Proving Temple's hypothesis for ¹Σ⁺, ³Σ⁺ and ³Π in CH₂⁶⁺ (line with spacings R and 2R, R = 1 bohr)

Two electrons move in the continuum around fixed nuclei: H(1), C and H(2) lie on a line in that order, with spacings R and 2R, where R = 1. In atomic units Ĥ = h₁ + h₂ + 1/r₁₂, with h = −∇²/2 − 1/r_H(1) − 6/r_C − 1/r_H(2). Energies omit the nuclear repulsion, 6/1 + 6/2 + 1/3 ≈ 9.333. The point group is C∞v, of whose rotations about the z axis only multiples of 45° are used to sort the states. In each of the sectors ¹Σ⁺ (totally symmetric), ³Σ⁺ and ³Π (transforming like x), the levels are E₀ ≤ E₁ ≤ …, with each multiplet counted once. How much repulsion must a bound on E₁ keep for Temple's inequality to bound E₀?

Bounds are rounded outwards (lower ones and ρ down, upper ones up). Gaps and widths come from the printed numbers, and the gaps are rounded up.

For a normalized ψ of K symmetrized correlated Gaussians, λ = ⟨Ĥ⟩ is an upper bound and r = (Ĥ − λ)ψ is the residual. If λ < ρ ≤ E₁, then (Ĥ − E₀)(Ĥ − ρ) ≥ 0, which gives Temple's E₀ ≥ λ − ‖r‖²/(ρ − λ). Even with half its kinetic energy, h is certified to stay above −40. So with T the electrons' kinetic energy and any s > 0, Ĥ + c ≥ (T + s)/2 for c = 80 + s/2. Dividing the product by Ĥ + c discounts the residual's short wavelengths, and gives the weighted bound E₀ ≥ λ − μ(ρ + c)/(ρ − λ) for a certified μ ≥ 2⟨r|(T + s)⁻¹|r⟩. Both norms are rounded up far enough to cover the rounding of λ.

The states of h below −1.62 are counted by the eigenvalues above 1 of its Birman–Schwinger kernel. Expanding that in 1950 Sturmians, with a bound on the rest, shows that eigenvalue number 31 is at most 0.934, so there are only 30: 10×σ + 6×π + 3×δ + φ. Gaussian orbitals |i⟩ approximate those, and 6×σ + 3×π + δ more, marked °, allow for correlation. Bounds on their residuals prove h ≥ Σ eᵢ|i⟩⟨i| − 1.62(1 − P), where P projects on all 44. These are the main ones used below, with their radius about the centre of charge, their mean inverse distance from each kind of centre (which shows where they sit) and their e:

orbital | √⟨r²⟩ | ⟨1/r_H(1)⟩ | ⟨1/r_C⟩ | ⟨1/r_H(2)⟩ | e
1σ | 0.316 | 1.00 | 6.00 | 0.50 | −19.503
2σ | 1.01 | 1.70 | 1.51 | 0.40 | −6.442
1π | 0.890 | 0.88 | 1.54 | 0.48 | −5.839
3σ | 0.976 | 0.65 | 1.51 | 0.64 | −5.777
4σ | 1.7 | 0.68 | 0.74 | 1.08 | −3.599
5σ | 1.8 | 0.95 | 0.86 | 0.57 | −3.286
2π | 1.6 | 0.73 | 0.76 | 0.51 | −3.182
6σ | 2.1 | 0.65 | 0.74 | 0.39 | −2.961
3π | 2.0 | 0.56 | 0.75 | 0.41 | −2.929
4π | 2.5 | 0.48 | 0.48 | 0.54 | −2.035
5π | 3.0 | 0.43 | 0.45 | 0.35 | −1.846
11σ° | 2.0 | 0.77 | 1.16 | 0.59 | −0.700
13σ° | 1.9 | 1.33 | 1.24 | 0.43 | −0.292
8π° | 1.3 | 0.94 | 1.77 | 0.48 | 0.245

Without repulsion a configuration has its bare energy, the sum of its e. A state with an electron outside P is only known to lie above −19.503 − 1.62 = −21.123, a ceiling on every bound from these orbitals. Bazley's projection restores part of the repulsion: by Cauchy–Schwarz, 1/r₁₂ is at least the operator that is (Q r₁₂ Q)⁻¹ on a set Q of configurations and 0 elsewhere, so that replacement lowers every level. A bound is set either by an eigenvalue of the matrix inside Q or by something left outside. Q starts from the lowest two configurations. Each later step adds the lowest one outside if that holds the bound down, and otherwise the one that gains most at that step. The first few give a certificate: with their bare energies D on a diagonal and a rounded matrix M ≥ Q r₁₂ Q, completing squares in D + M⁻¹ − x leaves as many negative ones as there are eigenvalues below x. That is done with the exact M⁻¹ and shown rounded, without terms under 0.0005, and rounding M and x can leave it a little below the table's row for the same configurations. The conclusions use each table's last row, and not these short certificates. Each table also shows how far below λ the two bounds on E₀ fall with that ρ, rounded up.

¹Σ⁺ has 16·17/2 (σ⊗σ) + 9·10/2 (π⊗π) + 4·5/2 (δ⊗δ) + 1·2/2 (φ⊗φ) = 192 configurations. With K = 128 (6.7 s), λ = −35.4094398, ‖r‖² = 6.30, s = 20, c = 90 and μ = 2.93×10⁻⁶.

added to Q | its bare energy | ρ set by | ρ | ρ − λ | Temple gap | weighted gap
nothing |  | 1σ 2σ | −25.945 | 9.4644398 | 0.666 | 0.0000199
(1σ)² | −19.503 − 19.503 = −39.006 | 1σ 2σ | −25.945 | 9.4644398 | 0.666 | 0.0000199
1σ 2σ | −19.503 − 6.442 = −25.945 | 1σ 3σ | −25.280 | 10.1294398 | 0.622 | 0.0000188
1σ 3σ | −19.503 − 5.777 = −25.280 | Q's matrix | −24.796 | 10.6134398 | 0.594 | 0.0000181
1σ 5σ | −19.503 − 3.286 = −22.789 | Q's matrix | −24.765 | 10.6444398 | 0.592 | 0.0000180
1σ 6σ | −19.503 − 2.961 = −22.464 | Q's matrix | −24.744 | 10.6654398 | 0.591 | 0.0000180
1σ 13σ° | −19.503 − 0.292 = −19.795 | Q's matrix | −24.730 | 10.6794398 | 0.590 | 0.0000180
all 192 |  | Q's matrix | −24.575 | 10.8344398 | 0.582 | 0.0000177

Dropping the repulsion already gives ρ > λ. For the first three, with x = −24.798:

rows of M | rows of M⁻¹, to four decimals | diagonal of D + M⁻¹ − x
0.366  −0.059  −0.090 | 2.8212  0.1708  0.2500 | −11.3868
−0.059  0.881  0.064 | 0.1708  1.1509  −0.0600 | 0.0039
−0.090  0.064  0.972 | 0.2500  −0.0600  1.0559 | 0.5739

The quadratic form is about −11.387(v₁ − 0.015v₂ − 0.022v₃)² + 0.579(v₃ − 0.097v₂)² + 0.0010v₂². Outside Q nothing is below 1σ 4σ at −23.102, so E₁ ≥ −24.798, against the table's −24.796.

³Σ⁺ has 16·15/2 (σ⊗σ) + 9·8/2 (π⊗π) + 4·3/2 (δ⊗δ) = 162 configurations. With K = 256 (22 s), λ = −24.70807, ‖r‖² = 5.09, s = 20, c = 90 and μ = 1.06×10⁻⁵.

added to Q | its bare energy | ρ set by | ρ | ρ − λ | Temple gap | weighted gap
nothing |  | 1σ 3σ | −25.280 | −0.57193 | no bound | no bound
1σ 2σ | −19.503 − 6.442 = −25.945 | Q's matrix | −24.856 | −0.14793 | no bound | no bound
1σ 3σ | −19.503 − 5.777 = −25.280 | Q's matrix | −24.267 | 0.44107 | 11.6 | 0.00158
1σ 5σ | −19.503 − 3.286 = −22.789 | Q's matrix | −24.250 | 0.45807 | 11.2 | 0.00153
1σ 6σ | −19.503 − 2.961 = −22.464 | Q's matrix | −24.237 | 0.47107 | 10.9 | 0.00148
1σ 11σ° | −19.503 − 0.700 = −20.203 | Q's matrix | −24.228 | 0.48007 | 10.7 | 0.00146
1σ 13σ° | −19.503 − 0.292 = −19.795 | Q's matrix | −24.220 | 0.48807 | 10.5 | 0.00143
all 162 |  | Q's matrix | −24.135 | 0.57307 | 8.89 | 0.00122

In this order it takes two configurations to lift ρ above λ. For the first three, with x = −24.252:

rows of M | rows of M⁻¹, to four decimals | diagonal of D + M⁻¹ − x
0.919  −0.051  −0.212 | 1.1274  0.0811  0.1505 | −0.5656
−0.051  0.996  −0.155 | 0.0811  1.0246  0.1053 | −0.0034
−0.212  −0.155  1.672 | 0.1505  0.1053  0.6269 | 2.0899

The quadratic form is about 2.090(v₃ + 0.072v₁ + 0.050v₂)² − 0.576(v₁ − 0.128v₂)² + 0.0006v₂². Outside Q nothing is below 1σ 4σ at −23.102, so E₁ ≥ −24.252, against the table's −24.250.

³Π has 16·9 (σ⊗π) + 9·4 (π⊗δ) + 4·1 (δ⊗φ) = 184 configurations. With K = 128 (9.2 s), λ = −24.01893, ‖r‖² = 8.32, s = 20, c = 90 and μ = 6.71×10⁻⁵. This ψ also reaches ³Φ, which Bazley's bound puts above −21.123.

added to Q | its bare energy | ρ set by | ρ | ρ − λ | Temple gap | weighted gap
nothing |  | 1σ 2π | −22.685 | 1.33393 | 6.24 | 0.00339
1σ 1π | −19.503 − 5.839 = −25.342 | 1σ 2π | −22.685 | 1.33393 | 6.24 | 0.00339
1σ 2π | −19.503 − 3.182 = −22.685 | 1σ 3π | −22.432 | 1.58693 | 5.25 | 0.00286
1σ 3π | −19.503 − 2.929 = −22.432 | Q's matrix | −22.040 | 1.97893 | 4.21 | 0.00231
1σ 5π | −19.503 − 1.846 = −21.349 | Q's matrix | −22.021 | 1.99793 | 4.17 | 0.00229
1σ 8π° | −19.503 + 0.245 = −19.258 | Q's matrix | −22.002 | 2.01693 | 4.13 | 0.00227
1σ 4π | −19.503 − 2.035 = −21.538 | Q's matrix | −21.997 | 2.02193 | 4.12 | 0.00226
all 184 |  | Q's matrix | −21.988 | 2.03093 | 4.10 | 0.00225

Dropping the repulsion already gives ρ > λ. For the first three, with x = −22.041:

rows of M | rows of M⁻¹, to four decimals | diagonal of D + M⁻¹ − x
0.870  −0.002  −0.267 | 1.2016  0.0063  0.1699 | −2.0994
−0.002  1.547  −0.043 | 0.0063  0.6469  0.0156 | 0.0029
−0.267  −0.043  1.890 | 0.1699  0.0156  0.5535 | 0.1625

The quadratic form is about −2.099(v₁ − 0.003v₂ − 0.081v₃)² + 0.176(v₃ + 0.091v₂)² + 0.0014v₂². Outside Q nothing is below 1σ 4π at −21.538, so E₁ ≥ −22.041, against the table's −22.040.

Below, E₀ is enclosed by λ and the smallest gap. Separate Ritz calculations bound E₁ from above. The width of E₀'s enclosure is given relative to the ionization energy (the ion's ground energy, from a separate trial function, less this level's upper bound: −19.501 + 35.409 = 15.908 for ¹Σ⁺, −19.501 + 24.708 = 5.207 for ³Σ⁺, −19.501 + 24.018 = 4.517 for ³Π).

sector | leading configurations of E₀ → E₁ (uncertified) | E₀ | width | E₁ | E₁ − E₀
¹Σ⁺ | (1σ)² (99%) → 1σ 2σ (96%) | [−35.4094575, −35.4094398] | 0.00011% | [−24.575, −24.537] | [10.834, 10.873]
³Σ⁺ | 1σ 2σ (97%) → 1σ 3σ (96%) | [−24.70929, −24.70807] | 0.023% | [−24.135, −24.124] | [0.573, 0.586]
³Π | 1σ 1π (98%) → 1σ 2π (96%) | [−24.02118, −24.01893] | 0.050% | [−21.988, −21.968] | [2.030, 2.054]

The second Ritz value of ψ's Gaussians, −24.343 in ¹Σ⁺ and −21.872 in ³Π, is above E₁ and would be a false ρ. The lowest triplet is ³Σ⁺, as the same methods give ³Π ≥ −24.02118, ³Δ ≥ −21.814 and at least −21.123 in every other sector.